An exotic atom with two K⁻ and two μ⁻ around a charge 10

Two K⁻ and two μ⁻, with masses rounded to 14/3 and 1, move in the continuum around a fixed point charge, with Coulomb forces alone: H = Σ (pᵢ²/(2mᵢ) − 10/rᵢ) + Σ 1/rᵢⱼ. The K⁻ are bosons. The μ⁻ are spin-½ fermions. Bound the lowest energy E.

Final and intermediate bounds are rounded outwards (lower ones down, upper ones up). Gaps come from the printed bounds.

1. No repulsion. The 1s orbitals have exponents 140/3 and 10 and energies −700/3 and −50, so E ≥ −2·(700/3) − 2·50 = −1700/3 ≥ −566.67.

2. Pair projections. By Cauchy–Schwarz, 1/rᵢⱼ is at least 1/⟨rᵢⱼ⟩ times the projector on both being in 1s. For 1s exponents a and b, ⟨r⟩ = 3/(2a) + 3/(2b) − (3a² + 7ab + 3b²)/(2(a + b)³). With lengths in units of 1/10:
K⁻K⁻: ⟨r⟩ = 35/(16·(14/3)) ≤ 0.4688, and 10/0.4688 ≥ 21.331
K⁻μ⁻: ⟨r⟩ = 3/(28/3) + 3/2 − (3·(14/3)² + 7·(14/3) + 3·1²)/(2·(17/3)³) ≤ 1.544, and 10/1.544 ≥ 6.476
μ⁻μ⁻: ⟨r⟩ = 35/16 ≤ 2.188, and 10/2.188 ≥ 4.570
Leaving 1s costs at least 175 for K⁻ and 37.5 for μ⁻. The projectors commute, so it's enough to list the extra energy by how many of each species stay in 1s:
(2, 2): 21.331 + 4·6.476 + 4.570 = 51.805
(2, 1): 37.5 + 21.331 + 2·6.476 = 71.783
(1, 2): 175 + 2·6.476 + 4.570 = 192.522
In all other cases the excitations alone cost more than the first row. The least is at (2, 2), so E ≥ −1700/3 + 51.805 ≥ −514.87.

3. A trial state. The orbital e^(−ar) has ⟨p²⟩ = a² and ⟨1/r⟩ = a, and repels e^(−br) by ab(a² + 3ab + b²)/(a + b)³. Use e^(−45r) for K⁻ and e^(−8r) for μ⁻, with opposite spins for the two μ⁻.
K⁻: 45²/(28/3) − 10·45 ≤ −233.03
μ⁻: 8²/2 − 10·8 = −48
K⁻K⁻: ⟨1/r⟩ = 5·45/8 = 28.125
K⁻μ⁻: ⟨1/r⟩ = 45·8·(45² + 3·45·8 + 8²)/53³ ≤ 7.663
μ⁻μ⁻: ⟨1/r⟩ = 5·8/8 = 5
E ≤ −2·233.03 − 2·48 + 28.125 + 4·7.663 + 5 ≤ −498.28.

Result: −514.87 ≤ E ≤ −498.28. The gap is 24.3% of the trial energy's rise above step 1, 68.39. The trial orbitals correspond to charges of about 9.64 for K⁻ and 8.00 for μ⁻.

Second case. Two K⁻ and two μ⁻, with masses rounded to 14/3 and 1, move in the continuum around a fixed point charge, with Coulomb forces alone: H = Σ (pᵢ²/(2mᵢ) − 12/rᵢ) + Σ 1/rᵢⱼ.

1. No repulsion. The 1s orbitals have exponents 56 and 12 and energies −336 and −72, so E ≥ −2·336 − 2·72 = −816.

2. Pair projections. With lengths in units of 1/12:
K⁻K⁻: ⟨r⟩ = 35/(16·(14/3)) ≤ 0.4688, and 12/0.4688 ≥ 25.59
K⁻μ⁻: ⟨r⟩ = 3/(28/3) + 3/2 − (3·(14/3)² + 7·(14/3) + 3·1²)/(2·(17/3)³) ≤ 1.544, and 12/1.544 ≥ 7.77
μ⁻μ⁻: ⟨r⟩ = 35/16 ≤ 2.188, and 12/2.188 ≥ 5.48
Leaving 1s costs at least 252 for K⁻ and 54 for μ⁻.
(2, 2): 25.59 + 4·7.77 + 5.48 = 62.15
(2, 1): 54 + 25.59 + 2·7.77 = 95.13
(1, 2): 252 + 2·7.77 + 5.48 = 273.02
In all other cases the excitations alone cost more than the first row. The least is at (2, 2), so E ≥ −816 + 62.15 ≥ −753.9.

3. A trial state. Use e^(−54r) for K⁻ and e^(−10r) for μ⁻, with opposite spins for the two μ⁻.
K⁻: 54²/(28/3) − 12·54 ≤ −335.5
μ⁻: 10²/2 − 12·10 = −70
K⁻K⁻: ⟨1/r⟩ = 5·54/8 = 33.75
K⁻μ⁻: ⟨1/r⟩ = 54·10·(54² + 3·54·10 + 10²)/64³ ≤ 9.55
μ⁻μ⁻: ⟨1/r⟩ = 5·10/8 = 6.25
E ≤ −2·335.5 − 2·70 + 33.75 + 4·9.55 + 6.25 = −732.8.

Result: −753.9 ≤ E ≤ −732.8. The gap is 25.4% of the trial energy's rise above step 1, 83.2. The trial orbitals correspond to charges of about 11.6 for K⁻ and 10.0 for μ⁻.

Third case. Three K⁻ and one μ⁻, with masses rounded to 14/3 and 1, move in the continuum around a fixed point charge, with Coulomb forces alone: H = Σ (pᵢ²/(2mᵢ) − 4/rᵢ) + Σ 1/rᵢⱼ.

1. No repulsion. The 1s orbitals have exponents 56/3 and 4 and energies −112/3 and −8, so E ≥ −3·(112/3) − 8 = −120.

2. Pair projections. With lengths in units of 1/4:
K⁻K⁻: ⟨r⟩ = 35/(16·(14/3)) ≤ 0.4688, and 4/0.4688 ≥ 8.532
K⁻μ⁻: ⟨r⟩ = 3/(28/3) + 3/2 − (3·(14/3)² + 7·(14/3) + 3·1²)/(2·(17/3)³) ≤ 1.544, and 4/1.544 ≥ 2.590
Leaving 1s costs at least 28 for K⁻ and 6 for μ⁻.
(3, 1): 3·8.532 + 3·2.590 = 33.366
(3, 0): 6 + 3·8.532 = 31.596
(2, 1): 28 + 8.532 + 2·2.590 = 41.712
In all other cases the excitations alone cost more than the first row. The least is at (3, 0), so E ≥ −120 + 31.596 ≥ −88.41.

3. A trial state. Use e^(−16r) for K⁻ and e^(−r) for μ⁻.
K⁻: 16²/(28/3) − 4·16 ≤ −36.57
μ⁻: 1²/2 − 4 = −3.5
K⁻K⁻: ⟨1/r⟩ = 5·16/8 = 10
K⁻μ⁻: ⟨1/r⟩ = 16·(16² + 3·16 + 1²)/17³ ≤ 0.994
E ≤ −3·36.57 − 3.5 + 3·10 + 3·0.994 ≤ −80.22.

Result: −88.41 ≤ E ≤ −80.22. The gap is 20.6% of the trial energy's rise above step 1, 39.78. The trial orbitals correspond to charges of about 3.43 for K⁻ and 1.00 for μ⁻. Step 2 is limited by the escape of one μ⁻ from 1s, which saves 1.77 against (3, 1).

Fourth case. Three K⁻ and one μ⁻, with masses rounded to 14/3 and 1, move in the continuum around a fixed point charge, with Coulomb forces alone: H = Σ (pᵢ²/(2mᵢ) − 12/rᵢ) + Σ 1/rᵢⱼ.

1. No repulsion. The 1s orbitals have exponents 56 and 12 and energies −336 and −72, so E ≥ −3·336 − 72 = −1080.

2. Pair projections. With lengths in units of 1/12:
K⁻K⁻: ⟨r⟩ = 35/(16·(14/3)) ≤ 0.4688, and 12/0.4688 ≥ 25.59
K⁻μ⁻: ⟨r⟩ = 3/(28/3) + 3/2 − (3·(14/3)² + 7·(14/3) + 3·1²)/(2·(17/3)³) ≤ 1.544, and 12/1.544 ≥ 7.77
Leaving 1s costs at least 252 for K⁻ and 54 for μ⁻.
(3, 1): 3·25.59 + 3·7.77 = 100.08
(3, 0): 54 + 3·25.59 = 130.77
(2, 1): 252 + 25.59 + 2·7.77 = 293.13
In all other cases the excitations alone cost more than the first row. The least is at (3, 1), so E ≥ −1080 + 100.08 ≥ −980.0.

3. A trial state. Use e^(−53r) for K⁻ and e^(−9r) for μ⁻.
K⁻: 53²/(28/3) − 12·53 ≤ −335.0
μ⁻: 9²/2 − 12·9 = −67.5
K⁻K⁻: ⟨1/r⟩ = 5·53/8 ≤ 33.13
K⁻μ⁻: ⟨1/r⟩ = 53·9·(53² + 3·53·9 + 9²)/62³ ≤ 8.65
E ≤ −3·335.0 − 67.5 + 3·33.13 + 3·8.65 ≤ −947.1.

Result: −980.0 ≤ E ≤ −947.1. The gap is 24.8% of the trial energy's rise above step 1, 132.9. The trial orbitals correspond to charges of about 11.4 for K⁻ and 9.00 for μ⁻.